12 particles with the logarithmic repulsion −ln r in a periodic 2D cell

12 identical classical particles lie in a periodic cell of area 12, which is a 60° rhombus. They and their images interact by v(r) = −ln r, in a uniform neutralizing background. Enclose e₀, the least value of the energy per particle e.

Bounds, including the one on the difference from the infinite crystal, are rounded outwards (lower ones down, upper ones up). Gaps come from the printed bounds.

The edges are 3.722, 3.722, and the wave exp(2πik·x) with indices (n₁ n₂) has k² = q/10.392, where q = n₁² + n₂² − n₁n₂. Take Ewald's split v = s + w with s = ½E₁(πr²), and let a hat denote the Fourier transform. Then e = b + ½ Σ s(r) + ½ Σ m ŵ(k). The first sum is over a particle's partners and images, averaged over particles, and the second over k ≠ 0, with m = |Σ exp(2πik·x)|²/144. The constant is b = [−ŝ(0) − w(0)]/2 = −0.6804863877. Both sums are nonnegative, so e₀ ≥ −0.6805.

A Bravais lattice fits if its reciprocal basis has integer indices with determinant ±12. The best found are:
basis | q | first three r (partners) | ½ Σ s | ½ Σ m ŵ | e, at most
(2 4) (2 −2) | 12, 12 | 1.075 (6), 1.861 (6), 2.149 (6) | 0.0089343196 | 0.0109933539 | −0.660558714
(3 0) (1 4) | 9, 13 | 0.931 (2), 1.118 (2), 1.241 (2) | 0.01210 | 0.01543 | −0.65295
(3 3) (2 −2) | 9, 12 | 0.931 (2), 1.075 (2), 1.422 (4) | 0.012557 | 0.016038 | −0.65189
(1 3) (4 0) | 7, 16 | 0.821 (2), 1.241 (2), 1.352 (2) | 0.0218 | 0.0296 | −0.6290
None of 304 numerical descents beats the first.

Following Delsarte and Yudin, move a function g(x) = Σ g_k cos(2πk·x)/12 from the first sum to the second. Both stay nonnegative if g lies below s summed over images and g_k ≥ −ŵ(k), and the bound rises by [g₀ − g(0)]/2. Linear programs find g, and Taylor bounds on boxes prove the inequality. Gaps are relative to the 0.0199 between b and the upper bound. Unused waves have g_k = 0, so their ½ Σ m ŵ is dropped, which is listed for the best trial on the same scale. The relaxed (dual) optimum can give an unused wave an impossible m ≤ −0.002, and the first with k² < 5.5 is named.
q up to | waves | lower bound | gap | dropped | violated | seconds
3 | 12 | −0.6778 | 87% | 55% | m(2 2) = −0.33 | 0.09
4 | 18 | −0.6729 | 62% | 55% | m(3 2) = −0.14 | 0.08
9 | 36 | −0.6716 | 55% | 55% | – | 0.09
21 | 84 | −0.66056138 | 0.013% | under 0.1% | – | 0.3 (second of two passes)
31 | 120 | −0.66056138 | 0.013% | under 0.1% | – | 0.06
52 | 198 | −0.660558739 | 0.00013% | under 0.1% | – | 0.05 (second of two passes)
So −0.660558739 ≤ e₀ ≤ −0.660558714. The smallest gaps also reflect the solver's tolerance, which tightens from row to row.

Some waves of the best certificate, with m averaged over those related by symmetry (uncertified; 0 means zero within the solvers' tolerance):
indices | number | q | k | ŵ | ŵ + g_k | m, relaxed | m, trial
(1 1) | 6 | 1 | 0.310 | 1.22 | 1.19 | 0 | 0
(2 1) | 6 | 3 | 0.537 | 0.223 | 0.189 | 0 | 0
(2 2) | 6 | 4 | 0.620 | 0.123 | 0.0932 | 0 | 0
(3 2) | 12 | 7 | 0.821 | 0.0285 | 0.00701 | 0 | 0
(3 3) | 6 | 9 | 0.931 | 0.0121 | 8.4×10⁻⁶ | 0 | 0
(4 2) | 6 | 12 | 1.075 | 0.00366 | 0 | 1 | 1
(4 3) | 12 | 13 | 1.118 | 0.00250 | 3.1×10⁻⁶ | 0 | 0
(4 4) | 6 | 16 | 1.241 | 0.000820 | 2.2×10⁻⁵ | 0 | 0
(5 3) | 12 | 19 | 1.352 | 0.000279 | 0.00054 | 0 | 0

The infinite triangular crystal has e = −0.660558714. The trial matches that, and nothing in this cell is more than 2.5×10⁻⁸ lower.